Density-matrix conditions for a seven-site cluster with 10 bonds in the Hubbard model

The seven sites have one orbital each, and the 10 bonds are 1–2–3–4–5–6, 1–7, 2–4, 2–7, 4–6 and 4–7. The Hamiltonian is H = −t Σ hᵢⱼ + U Σ nᵢ↑nᵢ↓, where hᵢⱼ = Σσ (c†ᵢσ cⱼσ + h.c.) hops along a bond. Here t = −1 and U = 2, so energies are in units of |t|.

We bound E₀, the lowest energy of this finite lattice model with five electrons and any spin, by minimizing ⟨H⟩ under conditions that every two-electron density matrix obeys. The dual solutions are verified in interval arithmetic.

Bounds are rounded outwards (lower ones down, upper ones up). Gaps, gains and their percentages come from the printed numbers, and those marked ≤ are rounded up.

The one-electron levels are −1.933, −1.478, −1, −0.699, 0.417, 1.509 and 3.184, so five free electrons leave an open shell, with one in the orbital at −1. The best determinant found gives E₀ ≤ −6.1830 and a Lanczos vector of spin 1/2 over 735 determinants gives E₀ ≤ −6.4891, a correlation energy of 0.3061.

Averaged over spin rotations and the symmetry (5↔6), the one- and two-electron density matrices have 437 distinct entries, which fix ⟨H⟩ and are tied by ⟨Σnᵢ⟩ = 5 and ⟨c†c(Σnᵢ − 5)⟩ = 0. Condition D asks for ⟨A†A⟩ ≥ 0 for every combination A of products cc, which gives blocks of 28 singlet and 21 triplet pairs. Alone, it lets all 10 electron pairs take the ground state of two electrons with the one-body terms divided by 4. That energy is at least −0.7933 for a singlet and −0.8529 for a triplet, so E₀ ≥ 10×(−0.8529) = −8.5290. This puts 2.50 electrons in one orbital.

Q does the same for c†c†, and G for c†c less a constant, with 49 charge and 49 spin operators. T1 and T2 ask for ⟨A†A + AA†⟩ ≥ 0 with A made of ccc or of c†cc, in which three-electron terms cancel; T2 has 343 spin-½ and 147 spin-3/2 operators. Symmetry splits the blocks further.

conditions | largest block | seconds | E₀ ≥ | gap/correlation energy
DQ | 22 | 0.1 | −6.832 | 112%
DG | 37 | 0.2 | −6.5719 | 27%
DQG | 37 | 0.2 | −6.5417 | 17%
DQG + T1 | 76 | 0.5 | −6.5264 | 12%
DQG + T2 terms within a bond | 57 | 0.3 | −6.5415 | 17%
DQG + T2 terms on any two sites | 99 | 0.4 | −6.5375 | 16%
DQG + T1 + T2 | 234 | 4.2 | −6.4973 | 2.7%
DQG at Sᶻ = ½, without the spin average | 73 | 1.7 | −6.5238 | 11%

The optima found violate the missing conditions by these lowest eigenvalues, for A with a unit vector of coefficients over distinct products of spin orbitals.

optimum | Q (singlet, triplet) | G (charge, spin) | T1 (spin ½, 3/2) | T2 (spin ½, 3/2)
D | −1.5, −0.25 | −3.8, −0.42 | −1.5, −0.25 | −3.8, −0.42
DQ | imposed | −0.088, −0.097 | −0.062, −0.047 | −0.16, −0.12
DG | −0.10, −0.00077 | imposed | −0.11, −0.0079 | −0.12, −0.024
DQG | imposed | imposed | −0.014, −0.012 | −0.018, −0.023
DQG + T1 | imposed | imposed | imposed | −0.015, −0.0095

A most violated T2 operator at the DQG optimum has 0%, 27% and 73% of its weight on one, two and three sites. Of the 0.0444 that T1 and T2 gain together, T1 alone brings 34% and T2 within bonds 0.5%. Taking one block out of DQG lowers its unrounded bound by 0.169 for D's singlets, 0.075 for G's spin block, 0.030 for Q's singlets, 0.022 for D's triplets and 0.015 for G's charge block, and by under 0.001 for Q's triplets. Some of the uncertified optimal moments compare with the symmetry-averaged trial state's as follows.

moment | DQ | DQG | all five | trial state
⟨n₁⟩ | 0.651 | 0.645 | 0.646 | 0.646
⟨n₂⟩ | 0.955 | 0.954 | 0.980 | 0.986
⟨n₃⟩ | 0.721 | 0.699 | 0.704 | 0.706
⟨n₄⟩ | 0.814 | 0.827 | 0.824 | 0.823
⟨n₅⟩ | 0.627 | 0.627 | 0.615 | 0.613
⟨n₁↑n₁↓⟩ | 0.021 | 0.036 | 0.042 | 0.044
⟨n₂↑n₂↓⟩ | 0.121 | 0.159 | 0.180 | 0.184
⟨n₃↑n₃↓⟩ | 0.029 | 0.055 | 0.063 | 0.065
⟨n₄↑n₄↓⟩ | 0.071 | 0.113 | 0.118 | 0.119
⟨n₅↑n₅↓⟩ | 0.002 | 0.008 | 0.010 | 0.011
⟨h₁₂⟩ | −1.260 | −1.205 | −1.247 | −1.263
⟨h₁₇⟩ | −0.405 | −0.438 | −0.409 | −0.402
⟨h₂₃⟩ | −1.266 | −1.212 | −1.262 | −1.275
⟨h₂₄⟩ | −0.298 | −0.314 | −0.318 | −0.317
⟨h₂₇⟩ | −0.331 | −0.363 | −0.376 | −0.371
⟨S₁·S₂⟩ | −0.312 | −0.215 | −0.231 | −0.235
⟨S₁·S₇⟩ | 0.004 | −0.005 | 0.006 | 0.007
⟨S₂·S₃⟩ | −0.341 | −0.221 | −0.235 | −0.238
⟨S₂·S₄⟩ | 0.002 | 0.001 | 0.006 | 0.006
natural occupation 2 | 1.900 | 1.839 | 1.895 | 1.905
natural occupation 3 | 1.004 | 1.012 | 1.000 | 1.000
natural occupation 4 | 0.100 | 0.148 | 0.123 | 0.110

As the electron number N varies, the first three rungs give these lower bounds.

N | best determinant | trial spin | E₀ ≤ | DQ | DG | DQG | last gap/correlation energy
2 | −3.41131 | 0 | −3.43932 | −3.43934 | −3.43933 | −3.43933 | ≤0.04%
3 | −4.6920 | 1/2 | −4.8266 | −4.900 | −4.8374 | −4.8327 | 4.5%
4 | −5.611 | 0 | −5.763 | −5.936 | −5.793 | −5.787 | 16%
5 | −6.1830 | 1/2 | −6.4891 | −6.832 | −6.5719 | −6.5417 | 17%
6 | −6.320 | 0 | −6.576 | −7.236 | −6.850 | −6.781 | 80%
7 | −6.066 | 1/2 | −6.449 | −7.218 | −6.712 | −6.642 | 50%